Four estimates tested against bounds for the Bose–Hubbard model on an open chain of three sites

The bonds ⟨ij⟩ are 1–2, 2–3. N bosons have H = −Σ t(bᵢ†bⱼ + bⱼ†bᵢ) + Σ U nᵢ(nᵢ − 1)/2. On which side of the lowest eigenvalue E₀ do the usual estimates from three moments of a state φ fall?
  (a) N = 4; t = 2; U = −1 on site 2 and 3 elsewhere; φ is built from a configuration of lowest energy
  (b) N = 4; t = 3; U = 1; φ is built from a configuration of lowest energy

Bounds are rounded outwards (lower ones down, upper ones up), while estimates and Ritz values are rounded to the nearest. Percentages come from the rounded numbers as printed.

(a) Use the symmetric wavefunction ψ of the N positions, labelled by the sites' occupations. A hop from a site with n bosons then carries a factor n. No off-diagonal element is positive, so by Perron–Frobenius some ground state is nonnegative and has every symmetry. Up to the site permutation (1 3), the amplitudes (with their weights) are ψ₁ on 400 (2), ψ₂ on 310 (8), ψ₃ on 301 (8), ψ₄ on 220 (12), ψ₅ on 211 (24), ψ₆ on 202 (6), ψ₇ on 130 (8), ψ₈ on 121 (12), ψ₉ on 040 (1). The weight w counts the configurations that share an amplitude, times N!/Π nᵢ!. H is symmetric for the squared norm Σ wψ², and ⟨H⟩ = Σ wψ(Hψ)/Σ wψ². On the amplitudes, H acts as
  (Hψ)₁ = 18ψ₁ − 8ψ₂
  (Hψ)₂ = −2ψ₁ + 9ψ₂ − 2ψ₃ − 6ψ₄
  (Hψ)₃ = −2ψ₂ + 9ψ₃ − 6ψ₅
  (Hψ)₄ = −4ψ₂ + 2ψ₄ − 4ψ₅ − 4ψ₇
  (Hψ)₅ = −2ψ₃ − 2ψ₄ + 3ψ₅ − 2ψ₆ − 4ψ₈
  (Hψ)₆ = −8ψ₅ + 6ψ₆
  (Hψ)₇ = −6ψ₄ − 3ψ₇ − 6ψ₈ − 2ψ₉
  (Hψ)₈ = −8ψ₅ − 4ψ₇ − ψ₈
  (Hψ)₉ = −16ψ₇ − 6ψ₉

φ = (0, 0, 0, 0, 0, 0, 0, 0, 1) has Hφ = (0, 0, 0, 0, 0, 0, −2, 0, −6) and H²φ = (0, 0, 0, 8, 0, 0, 18, 8, 68). Its means of H, H² and H³ are −6, 68, −696, so its energy is η = −6, with variance σ² = 32 and third central moment κ = 96. In the span of φ and Hφ, the Ritz values are η + y ± √(y² + σ²) with y = κ/(2σ²), here −9/2 ± √(9/4 + 32) ≈ −10.352, 1.352, and φ's squared overlap with the lower state is p = [1 + y/√(y² + σ²)]/2 ≈ 0.628.

For any positive ψ, the lowest level is a weighted average of the entry-by-entry ratios Hψ/ψ, as the overlap of ψ with that nonnegative ground state shows. So the least ratio is a lower bound (Barta), while ⟨H⟩ is an upper bound. ψ = (1, 3, 2, 9, 5, 3, 25, 12, 59) gives Hψ = (−6, −33, −18, −114, −61, −22, −319, −152, −754), with ratios of about −6, −11, −9, −12.67, −12.2, −7.33, −12.76, −12.67, −12.78. The least gives E₀ ≥ −754/59 ≥ −12.7797, and ⟨H⟩ = (−12 − 792 − 288 − 12312 − 7320 − 396 − 63800 − 21888 − 44486)/(2 + 72 + 32 + 972 + 600 + 54 + 5000 + 1728 + 3481) ≤ −12.6701.

Hence −12.7797 ≤ E₀ ≤ −12.6701, a gap of 1.6% of the trial energy's depth below the best unsymmetrized configuration (at −6). Numerically (uncertified) E₀ ≈ −12.6856, so the lower bound has 86% of the slack.

Set against that enclosure, the estimates from φ (with the Ritz values and p unrounded) are
  Weinstein, η − σ: −11.657, above E₀
  Temple, η − σ²/(β − η) with the upper Ritz value for β: −10.352, above E₀
  Davidson, which multiplies the lower Ritz value's gain on η by 2 − p: −11.971, above E₀
  connected moments, η − σ⁴/κ: −16.667, below E₀
Temple's formula has returned the lower Ritz value, an upper bound: it needs a β that is at most the second level. Weinstein's interval η ± σ always holds some level, but here not the lowest.

(b) Now
  (Hψ)₁ = 6ψ₁ − 12ψ₂
  (Hψ)₂ = −3ψ₁ + 3ψ₂ − 3ψ₃ − 9ψ₄
  (Hψ)₃ = −3ψ₂ + 3ψ₃ − 9ψ₅
  (Hψ)₄ = −6ψ₂ + 2ψ₄ − 6ψ₅ − 6ψ₇
  (Hψ)₅ = −3ψ₃ − 3ψ₄ + ψ₅ − 3ψ₆ − 6ψ₈
  (Hψ)₆ = −12ψ₅ + 2ψ₆
  (Hψ)₇ = −9ψ₄ + 3ψ₇ − 9ψ₈ − 3ψ₉
  (Hψ)₈ = −12ψ₅ − 6ψ₇ + ψ₈
  (Hψ)₉ = −24ψ₇ + 6ψ₉

φ = (0, 0, 0, 0, 1, 0, 0, 0, 0) has Hφ = (0, 0, −9, −6, 1, −12, 0, −12, 0) and H²φ = (0, 81, −36, −18, 154, −36, 162, −24, 0). Its means of H, H² and H³ are 24/24, 3696/24, 13632/24, so η = 1, with σ² = 153 and κ = 108. The Ritz values are 23/17 ± √(36/289 + 153) ≈ −11.021, 13.727, and p ≈ 0.514.

ψ = (14, 23, 18, 34, 28, 20, 45, 38, 52) gives Hψ = (−192, −333, −267, −508, −416, −296, −669, −568, −768), with ratios of about −13.71, −14.48, −14.83, −14.94, −14.86, −14.8, −14.87, −14.95, −14.77. The least gives E₀ ≥ −284/19 ≥ −14.9474, and ⟨H⟩ = (−5376 − 61272 − 38448 − 207264 − 279552 − 35520 − 240840 − 259008 − 39936)/(392 + 4232 + 2592 + 13872 + 18816 + 2400 + 16200 + 17328 + 2704) ≤ −14.8621.

Hence −14.9474 ≤ E₀ ≤ −14.8621, a gap of 0.54% of the trial energy's depth below the best unsymmetrized configuration (at 1). Numerically E₀ ≈ −14.8635, so the lower bound has 98% of the slack.

Set against that enclosure, the estimates from φ (with the Ritz values and p unrounded) are
  Weinstein: −11.369, above E₀
  Temple: −11.021, above E₀
  Davidson: −16.861, below E₀
  connected moments: −215.750, below E₀